Weighted clusters for the spin-1/2 XXZ model on the columnar dimer square lattice, J = (0.6, −0.3, 1), Δ = 0.5

Spins 1/2 sit on the infinite columnar dimer square lattice. Its 2D cell has two sites (A1, A2), and A2(−1,0) is A2 shifted by (−1,0) cells. Each cell's four bonds form three symmetry classes:
class 1, J₁ = 0.6: A1–A2 (making dimers)
class 2, J₂ = −0.3: A1–A2(−1,0) (making dimers)
class 3, J₃ = 1: A1–A1(0,1), A2–A2(0,1) (making chains)
H = Σ J (SˣᵢSˣⱼ + SʸᵢSʸⱼ + Δ SᶻᵢSᶻⱼ) counts each bond once, with Δ = 0.5 and ħ = 1. Bound the ground-state energy per site, e.

Bounds are rounded outwards (lower ones down, upper ones up). Gaps and percentages come from the printed numbers.

Let t₁, t₂, t₃ be the means of ⟨SˣSˣ + SʸSʸ⟩ over each class and z₁, z₂, z₃ those of ⟨SᶻSᶻ⟩ over each class. Then e = 0.3 t₁ − 0.15 t₂ + t₃ + 0.15 z₁ − 0.075 z₂ + 0.5 z₃. One bond splits by its total Sᶻ, with levels −0.375, 0.225, 0.075 in class 1; −0.1125, 0.1875, −0.0375 in class 2; −0.625, 0.375, 0.125 in class 3. Term by term, e ≥ −(1/2) × 0.375 − (1/2) × 0.1125 − 0.625 > −0.8688.

Any state bounds e from above. These repeat a unit along the given cell vectors, perhaps with commuting or disjoint gates on top, so that interval arithmetic can evaluate them on the infinite lattice.
optimized unit | repeated by | e ≤
four unentangled spins | (1,1) (0,2) | −0.3625 + 10⁻⁶
four spins with 8 commuting gates exp(−iθSᶻSᶻ), one a bond, in local axes | (1,1) (0,2) | −0.4371
one 16-site cluster | (2,−2) (1,3) | −0.4381
one 16-site cluster joined by two 4-site gates | (2,−2) (1,3) | −0.4468

For Anderson's cluster bound, spread one cell's total couplings, 0.6 for t₁, −0.3 for t₂, 2 for t₃, 0.3 for z₁, −0.15 for z₂ and 1 for z₃, over the matching terms in a cluster, to make an operator W. Averaged over its symmetry copies, ⟨W⟩ = 2e in the ground state, so e ≥ λ/2 for its lowest eigenvalue λ. The weights can be tuned, and other terms added with weights that cancel over equivalent places, since neither changes that average. These are five of 38 clusters tried with tuned weights, each the best trade-off of bound and simplicity in its size range, except IV, picked as a weaker contrast:
I, A1 with its four neighbours and two further sites: A1, A2(−1,0), A2, A1(0,1), A1(0,−1), A1(0,2), A1(0,−2)
II, A1 with its four neighbours and four further sites: A1, A2(−1,0), A2, A1(0,1), A1(0,−1), A2(0,1), A2(0,−1), A1(0,2), A1(0,−2)
III, a class-1 bond with its six neighbours and four further sites: A1, A2, A1(1,0), A2(−1,0), A1(0,1), A1(0,−1), A2(0,1), A2(0,−1), A1(0,2), A1(0,−2), A2(0,2), A2(0,−2)
IV, a square with its eight neighbours: A1, A1(0,1), A2(−1,1), A2(−1,0), A1(0,−1), A1(0,2), A2(−1,−1), A2(−1,2), A2, A1(−1,0), A2(0,1), A1(−1,1)
V, a class-3 bond with its six neighbours and six further sites: A1, A1(0,1), A2(−1,0), A2(−1,1), A2, A2(0,1), A1(0,−1), A1(0,2), A2(−1,−1), A2(−1,2), A2(0,−1), A2(0,2), A1(0,−2), A1(0,3)

The table has certified lower bounds on e, with the number of free weights in brackets. The gap is from a row's best bound to the best trial state's energy, relative to that energy's magnitude, 0.4468.
cluster | sites | bonds by class | equal weights | tuned weights | added pair terms | added four-site terms | gap | seconds
I | 7 | 1+1+4 | −0.5597 | −0.4956 (2) | −0.4926 (4) | −0.4926 (6) | 10% | 0.3
II | 9 | 3+1+6 | −0.4979 | −0.4773 (6) | −0.4752 (16) | not run | 6.4% | 0.5
III | 12 | 5+2+8 | −0.4938 | −0.4697 (6) | −0.4689 (12) | not run | 4.9% | 2
IV | 12 | 4+4+8 | −0.5304 | −0.4817 (6) | −0.4806 (12) | not run | 7.6% | 2
V | 14 | 4+4+11 | −0.4944 | −0.4674 (16) | −0.4626 (60) | not run | 3.5% | 36
On V, tuned weights close 57% of the gap from −0.4944 and added pair terms 10%. The 9 sites of II beat the 12 of IV by 0.0054.

Number the sites of III from 1 to 12. Each row's terms share its weight evenly.
for | terms | equal weight | mean in a ground state of that W | tuned weight
t₁ | 1–2 | 0.12 | −0.242 | 0.3
t₁ | 5–7, 6–8 | 0.24 | −0.196 | 0.41
t₁ | 9–11, 10–12 | 0.24 | −0.253 | −0.11
t₂ | 1–4, 2–3 | −0.3 | 0.268 | −0.3
t₃ | 1–5, 1–6, 2–7, 2–8 | 1 | −0.266 | 1.51
t₃ | 5–9, 6–10, 7–11, 8–12 | 1 | −0.379 | 0.49
z₁ | 1–2 | 0.06 | −0.048 | 0.16
z₁ | 5–7, 6–8 | 0.12 | −0.042 | 0.02
z₁ | 9–11, 10–12 | 0.12 | −0.077 | 0.12
z₂ | 1–4, 2–3 | −0.15 | −0.048 | −0.15
z₃ | 1–5, 1–6, 2–7, 2–8 | 0.5 | −0.080 | 0.66
z₃ | 5–9, 6–10, 7–11, 8–12 | 0.5 | −0.152 | 0.34
Equal weights let t₃ be −0.379 on 5–9 but −0.266 on the equivalent 1–5. Tuning gives these two terms the weights 0.12 and 0.38, and both means become −0.309 in a mixture of the tuned W's lowest states. For total Sᶻ = 0, 1, 2, 3, 4, W's lowest levels are −0.9393, −0.9298, −0.8982, −0.8264, −0.6510, and no other sector goes below the least of them. With these rounded weights, interval Cholesky factorization proves W ≥ −0.9393, so e ≥ −0.4697.

The best lower bound is the table's entry for V with added pair terms, whose certificate isn't printed. So −0.4626 ≤ e ≤ −0.4468, which is 0.0843 to 0.1001 below the unentangled state's −0.3625. Quantum Monte Carlo on 960 sites at temperature 1/40 gives an uncertified −0.4499 ± 0.0001, 80% of the way from the lower bound to the upper.
uncertified mean | optimum of cluster V | best trial state | difference × coefficient in e
t₁ | −0.2430 | −0.2427 | 0.0001
t₂ | 0.1982 | 0.1626 | 0.0053
t₃ | −0.3065 | −0.2994 | 0.0071
z₁ | −0.0503 | −0.0469 | 0.0005
z₂ | −0.0079 | 0.0000 | −0.0006
z₃ | −0.0928 | −0.0864 | 0.0032
The last column adds up to 0.0156, which differs from cluster V's gap of 0.0158 owing to rounding.

Retuning cluster III, without added terms, at other values of Δ gives these bounds, beside some of its uncertified means:
Δ | e ≥ | z₁ | z₂ | z₃
−0.1 | −0.4160 | −0.03 | −0.04 | −0.07
0.1 | −0.4315 | −0.04 | −0.03 | −0.08
0.3 | −0.4492 | −0.04 | −0.03 | −0.09
0.7 | −0.4936 | −0.06 | 0.01 | −0.11
0.9 | −0.5226 | −0.08 | 0.04 | −0.13
1.3 | −0.6032 | −0.15 | 0.14 | −0.18
Used as a trial state at another Δ, the original ground state has energy e + (0.3 z₁ − 0.15 z₂ + z₃)(Δ − 0.5), which can't be below that row's bound. Since e ≤ −0.4468, Δ = 0.9 gives 0.3 z₁ − 0.15 z₂ + z₃ ≥ (−0.5226 + 0.4468)/0.4 ≥ −0.190 and Δ = −0.1 gives 0.3 z₁ − 0.15 z₂ + z₃ ≤ (−0.4160 + 0.4468)/(−0.6) ≤ −0.051.